H₄³⁺ as a chain of two pairs, lowest π state: a lower bound from the local energy of a combination of Slater functions

An electron moves around these fixed nuclei, with positions (x, y, z) in bohr:
  1: charge 1 at (0, 0, −5.6)
  2: charge 1 at (0, 0, −2.4)
  3: charge 1 at (0, 0, 2.4)
  4: charge 1 at (0, 0, 5.6)
E is the lowest level that is odd in x. In atomic units, without the constant repulsion between the nuclei, H = −∇²/2 + V, where V is the sum over the nuclei of −(charge)/(distance from the nucleus). The lowest such state is χ = x times a positive function, as it has no nodes beyond those that its symmetry forces. Since ∇²χ = 0, ∇²(χf) = χΔf, where Δf = ∇²f + 2∇χ·∇f/χ.
A variational calculation with many Gaussians gives E ≈ −0.6762 (computed). The task is to prove a lower bound without a basis set.

Terms that are alike share a coefficient, and are written as sums:
  Σ is over all the nuclei
  Σ_A is over nuclei 1 and 4
  Σ_B is over nuclei 2 and 3
  Σ_K is over the pairs (1, 2) and (4, 3), 3.2 apart
  Σ_L is over the pair (2, 3), 4.8 apart
Inside a sum, a is the electron's distance from the first nucleus and b from the second. So |∇a| = 1 and Δa = 4/a, and c = ∇a·∇b is the cosine of the angle between the directions to the two nuclei. Also r² = x² + y² + z².

For a positive function P, which may have cusps but no kink across a surface, the local energy of φ = χP is
  W = Hφ/φ = V − ΔP/(2P).
For any state ψ of this symmetry, integration by parts gives ⟨ψ|H − W|ψ⟩ = ∫|∇ψ − ψ∇φ/φ|²/2 ≥ 0, so E ≥ inf W (Barta's inequality). If P is a linear combination of fixed functions, W ≥ a given bound is one linear constraint on the coefficients for each point, so the best bound comes from linear programs, and needs no integrals. Only a few constraints are active. Adding a multiple of f to P changes W at the rate ((V − W)f − Δf/2)/P. The sum of these rates, weighted by the active constraints' Lagrange multipliers, is the rate at which the best bound starts to change, so it gives the coefficient's sign. The exception is an f that outgrows P far away, as a negative coefficient would then make P negative. Limits are for ε → 0⁺. Where W diverges, the constraint is that its leading coefficient is not negative, and the rates are those of that coefficient. The rates use the printed coefficients. Multipliers and optimized values are only computed. The multipliers add up to 1, apart from those where W diverges, and negligible ones are left out. “Proved” means that P > 0 and W ≥ the bound were verified for all configurations by interval arithmetic on boxes, with 1/r as a coordinate far away, and with each pole bounded through its coefficient. Proved bounds are rounded down, and the gaps and their percentages come from the bounds and E as printed.

Far away, W tends to −k²/2 if P falls off as exp(−kr), so the bound can only approach E if k ≤ √(−2E) ≈ 1.16. Start with equal orbitals on all the nuclei, P = Σ(exp(−a)). At a nucleus, W has a pole with coefficient 2/P minus the charge. For one nucleus of each kind:
  nucleus 1: P ≈ 1.041, coefficient 0.921
  nucleus 2: P ≈ 1.049, coefficient 0.907
No pole is negative, and E ≥ −0.876 is proved, which leaves a gap of 0.20 to the computed E. W is lowest at (0, 0, 0), 2.4 from nuclei 2 and 3, which is constraint (1).

Each new term comes from a scan of simple ones, with exponents and constants sized from the variational calculation. Every candidate in turn is added, with all the coefficients roughly optimized, and is set aside if that fails or makes them very large. One of the rest is picked by how close its bound comes to the computed E, with a penalty for a long formula. The other candidates shown are sampled afterwards, favouring those that gain, but leaving out any that beat it or nearly tie. Pairs of the candidates shown are tried too, though some may be skipped. A pair is kept only if it looks clearly better than those tried that include the term picked and have no tiny coefficient. The search also tries dropping a term that it added earlier. These tries are reported only when they are adopted.

Round 1. About 70 candidates are tried for a term βf, including these:
  f = Σ_L((a − b)² exp(−0.5a − 0.5b)), Δf = Σ_L((8(a − b)/a − 2(a − b)²/a − 8(a − b)/b − 2(a − b)²/b + 4(1 − c) + 0.5(1 + c)(a − b)²) exp(−0.5a − 0.5b)).
  f = Σ_K(exp(−a − 0.5b)), Δf = Σ_K((−4/a − 2/b + 1.25 + c) exp(−a − 0.5b)).
  f = Σ_K((a² − b²) exp(−1.5a)), Δf = Σ_K((−12a + 6b²/a + 2.25a² − 2.25b² + 6bc) exp(−1.5a)).
  f = Σ_L(b exp(−a) + a exp(−b)), Δf = Σ_L((4/b − 4b/a + b − 2c) exp(−a) + (4/a − 4a/b + a − 2c) exp(−b)). It outgrows P far away, so β ≥ 0.
  f = Σ_A(exp(−a)/(10 + a)), Δf = Σ_A((−4/(a(10 + a)) + 1/(10 + a) − 4/(a(10 + a)²) + 2/(10 + a)² + 2/(10 + a)³) exp(−a)).
  f = Σ_A(exp(−a)), Δf = Σ_A((1 − 4/a) exp(−a)).
  f = Σ_A(a³ exp(−a)), Δf = Σ_A((18a − 10a² + a³) exp(−a)). It outgrows P far away, so β ≥ 0.
With all the coefficients optimized again:
  f | rate at (1) | best β | bound
  Σ_L((a − b)² exp(−0.5a − 0.5b)) | −1.9 | −0.093 | −0.768
  Σ_K(exp(−a − 0.5b)) | −0.0079 | −0.43 | −0.872
  Σ_K((a² − b²) exp(−1.5a)) | −0.032 | no gain (meaning under about 1% of what is left to gain)
  Σ_L(b exp(−a) + a exp(−b)) | −1.7 | no gain
  Σ_A(exp(−a)/(10 + a)) | −0.0013 | −7.8 | −0.866
  Σ_A(exp(−a)) | −0.018 | −0.77 | −0.862
  Σ_A(a³ exp(−a)) | −1.4 | no gain
Keep Σ_L((a − b)² exp(−0.5a − 0.5b)), so that P = Σ(exp(−a)) + β Σ_L((a − b)² exp(−0.5a − 0.5b)).
With β = −0.09, E ≥ −0.768 is proved, which leaves a gap of 0.092.
At the optimum, the active constraint is:
  (1) (3.45, 0, 1.73), 3.5 from nucleus 3: multiplier 1

Round 2. About 60 candidates are tried for a term γf, including these:
  f = Σ_A(a² exp(−a)), Δf = Σ_A((10 − 8a + a²) exp(−a)). It outgrows P far away, so γ ≥ 0.
  f = Σ_K((a² − b²) exp(−1.5a)).
  f = Σ_B(exp(−a)/(3 + a)), Δf = Σ_B((−4/(a(3 + a)) + 1/(3 + a) − 4/(a(3 + a)²) + 2/(3 + a)² + 2/(3 + a)³) exp(−a)).
  f = Σ_L(exp(−0.75a − 0.75b)), Δf = Σ_L((−3/a − 3/b + 1.125 + 1.125c) exp(−0.75a − 0.75b)).
  f = Σ_K((b² − a²) exp(−1.5b)), Δf = Σ_K((6a²/b − 12b − 2.25a² + 6ac + 2.25b²) exp(−1.5b)).
  f = Σ_A(a exp(−1.5a)), Δf = Σ_A((4/a − 9 + 2.25a) exp(−1.5a)).
With all the coefficients optimized again:
  f | rate at (1) | best γ | bound
  Σ_A(a² exp(−a)) | 0.22 | no gain
  Σ_K((a² − b²) exp(−1.5a)) | −0.015 | no gain
  Σ_B(exp(−a)/(3 + a)) | −0.0085 | −0.38 | −0.765
  Σ_L(exp(−0.75a − 0.75b)) | −0.0051 | −0.62 | −0.765
  Σ_K((b² − a²) exp(−1.5b)) | 0.46 | 0.021 | −0.757
  Σ_A(a exp(−1.5a)) | −0.022 | −0.073 | −0.766
Keep Σ_K((b² − a²) exp(−1.5b)), so that P = Σ(exp(−a)) + β Σ_L((a − b)² exp(−0.5a − 0.5b)) + γ Σ_K((b² − a²) exp(−1.5b)).
With γ = 0.02 and β = −0.1, E ≥ −0.759 is proved, which leaves a gap of 0.083.

Round 3. About 60 candidates are tried for a term δf, including these:
  f = Σ_L(b exp(−a) + a exp(−b)). It outgrows P far away, so δ ≥ 0.
  f = Σ_L(exp(−0.8a − 0.2b) + exp(−0.2a − 0.8b)), Δf = Σ_L((−3.2/a − 0.8/b + 0.04(17 + 8c)) exp(−0.8a − 0.2b) + (−0.8/a − 3.2/b + 0.04(17 + 8c)) exp(−0.2a − 0.8b)).
  f = Σ_K((b² − a²) exp(−3b)), Δf = Σ_K((12a²/b − 24b − 9a² + 12ac + 9b²) exp(−3b)).
  f = Σ_L((a² − b²) exp(−1.5a) + (b² − a²) exp(−1.5b)), Δf = Σ_L((−12a + 6b²/a + 2.25a² − 2.25b² + 6bc) exp(−1.5a) + (6a²/b − 12b − 2.25a² + 6ac + 2.25b²) exp(−1.5b)).
  f = Σ_L((a + b)² exp(−0.5a − 0.5b)), Δf = Σ_L((8(a + b)/a − 2(a + b)²/a + 8(a + b)/b − 2(a + b)²/b + 4(1 + c) − 4(1 + c)(a + b) + 0.5(1 + c)(a + b)²) exp(−0.5a − 0.5b)). It outgrows P far away, so δ ≥ 0.
  f = Σ_A(exp(−a)).
With all the coefficients optimized again:
  f | best δ | bound
  Σ_L(b exp(−a) + a exp(−b)) | 0.025 | −0.756
  Σ_L(exp(−0.8a − 0.2b) + exp(−0.2a − 0.8b)) | 0.99 | −0.739
  Σ_K((b² − a²) exp(−3b)) | no gain
  Σ_L((a² − b²) exp(−1.5a) + (b² − a²) exp(−1.5b)) | 0.0069 | −0.749
  Σ_L((a + b)² exp(−0.5a − 0.5b)) | 0.0041 | −0.750
  Σ_A(exp(−a)) | −0.68 | −0.738
Keep Σ_A(exp(−a)), so that P = Σ(exp(−a)) + β Σ_L((a − b)² exp(−0.5a − 0.5b)) + γ Σ_K((b² − a²) exp(−1.5b)) + δ Σ_A(exp(−a)).
With δ = −0.7, γ = 0.022 and β = −0.09, E ≥ −0.74 is proved, which leaves a gap of 0.064.
At the optimum, the active constraints are:
  (1) (2.6, 0, 4.2), 3.0 from nucleus 4: multiplier 0.57
  (2) (3.67, 0, 1.66), 3.7 from nucleus 3: multiplier 0.37
  (3) (0, 0, 1.05), 1.4 from nucleus 3: multiplier 0.06

Round 4. So far k = 1. Try other values in P = Σ(exp(−ka)) + β Σ_L((a − b)² exp(−0.5ka − 0.5kb)) + γ Σ_K((b² − a²) exp(−1.5b)) + δ Σ_A(exp(−ka)), optimizing the coefficients for each:
  k = 0.83: −0.790
  k = 0.93: −0.737
  k = 1: −0.738
  k = 1.1: −0.784
Keep k = 0.93, so that P = Σ(exp(−0.93a)) + β Σ_L((a − b)² exp(−0.465a − 0.465b)) + γ Σ_K((b² − a²) exp(−1.5b)) + δ Σ_A(exp(−0.93a)).
With δ = −0.4, γ = 0.017 and β = −0.1, E ≥ −0.738 is proved, which leaves a gap of 0.062.
At the optimum, the active constraints are:
  (1) (0.51, 0, 4.08), 1.6 from nucleus 4: multiplier 0.84
  (2) (0, 0, 1.16), 1.2 from nucleus 3: multiplier 0.16

Round 5. About 60 candidates are tried for a term ηf, including these:
  f = Σ_B(exp(−0.93a)/(3 + a)), Δf = Σ_B((−3.72/(a(3 + a)) + 0.8649/(3 + a) − 4/(a(3 + a)²) + 1.86/(3 + a)² + 2/(3 + a)³) exp(−0.93a)).
  f = Σ_K(exp(−0.465a − 0.465b)), Δf = Σ_K((−1.86/a − 1.86/b + 0.43245(1 + c)) exp(−0.465a − 0.465b)).
  f = Σ_B(exp(−0.93a)/(10 + a)), Δf = Σ_B((−3.72/(a(10 + a)) + 0.8649/(10 + a) − 4/(a(10 + a)²) + 1.86/(10 + a)² + 2/(10 + a)³) exp(−0.93a)).
  f = Σ_K((a − b) exp(−0.93a)), Δf = Σ_K((4/a − 3.72(a − b)/a − 4/b + 1.86(c − 1) + 0.8649(a − b)) exp(−0.93a)).
  f = Σ_K(exp(−0.465a − 0.465b)/(a + b)), Δf = Σ_K((−1.86/(a(a + b)) − 1.86/(b(a + b)) + 0.43245(1 + c)/(a + b) − 4/(a(a + b)²) − 4/(b(a + b)²) + 1.86(1 + c)/(a + b)² + 4(1 + c)/(a + b)³) exp(−0.465a − 0.465b)).
With all the coefficients optimized again:
  f | rates at (1), (2) | weighted sum | best η | bound
  Σ_B(exp(−0.93a)/(3 + a)) | −0.0133, 0.115 | 0.0072 | 0.81 | −0.735
  Σ_K(exp(−0.465a − 0.465b)) | 0.26, −0.080 | 0.21 | 0.25 | −0.717
  Σ_B(exp(−0.93a)/(10 + a)) | −0.0049, 0.037 | 0.0018 | 9.3 | −0.732
  Σ_K((a − b) exp(−0.93a)) | 1.2, −0.095 | 0.99 | 0.042 | −0.714
  Σ_K(exp(−0.465a − 0.465b)/(a + b)) | 0.22, −0.017 | 0.18 | 0.72 | −0.723
Keep Σ_K((a − b) exp(−0.93a)), so that P = Σ(exp(−0.93a)) + β Σ_L((a − b)² exp(−0.465a − 0.465b)) + γ Σ_K((b² − a²) exp(−1.5b)) + δ Σ_A(exp(−0.93a)) + η Σ_K((a − b) exp(−0.93a)).
With η = 0.04, δ = −0.72, γ = 0.015 and β = −0.11, E ≥ −0.715 is proved, which leaves a gap of 0.039.

Round 6. About 60 candidates are tried for a term ζf, including these:
  f = Σ_K(exp(−0.93a − 0.465b)), Δf = Σ_K((−3.72/a − 1.86/b + 0.216225(5 + 4c)) exp(−0.93a − 0.465b)).
  f = Σ_K(ab exp(−0.465a − 0.465b)), Δf = Σ_K((4a/b + 4b/a − 0.93a(3 + c) − 0.93b(3 + c) + 2c + 0.43245ab(1 + c)) exp(−0.465a − 0.465b)). It outgrows P far away, so ζ ≥ 0.
  f = Σ_B(a exp(−0.93a)), Δf = Σ_B((4/a − 5.58 + 0.8649a) exp(−0.93a)). It outgrows P far away, so ζ ≥ 0.
  f = Σ_K(exp(−1.5a − 1.5b)), Δf = Σ_K((−6/a − 6/b + 4.5 + 4.5c) exp(−1.5a − 1.5b)).
  f = Σ_B(exp(−0.93a)/(10 + a)).
With all the coefficients optimized again:
  f | best ζ | bound
  Σ_K(exp(−0.93a − 0.465b)) | 0.088 | −0.713
  Σ_K(ab exp(−0.465a − 0.465b)) | no gain
  Σ_B(a exp(−0.93a)) | 0.10 | −0.707
  Σ_K(exp(−1.5a − 1.5b)) | no gain
  Σ_B(exp(−0.93a)/(10 + a)) | −7.0 | −0.699
Keep Σ_B(exp(−0.93a)/(10 + a)), so that P = Σ(exp(−0.93a)) + β Σ_L((a − b)² exp(−0.465a − 0.465b)) + γ Σ_K((b² − a²) exp(−1.5b)) + δ Σ_A(exp(−0.93a)) + η Σ_K((a − b) exp(−0.93a)) + ζ Σ_B(exp(−0.93a)/(10 + a)).
With ζ = −7, η = 0.028, δ = −0.823, γ = 0.0004 and β = −0.042, E ≥ −0.7 is proved, which leaves a gap of 0.024.

In all, P = Σ(exp(−0.93a)) − 0.042 Σ_L((a − b)² exp(−0.465a − 0.465b)) + 0.0004 Σ_K((b² − a²) exp(−1.5b)) − 0.823 Σ_A(exp(−0.93a)) + 0.028 Σ_K((a − b) exp(−0.93a)) − 7 Σ_B(exp(−0.93a)/(10 + a))
gives E ≥ −0.7. The gap is 3.5% of the binding energy, −E.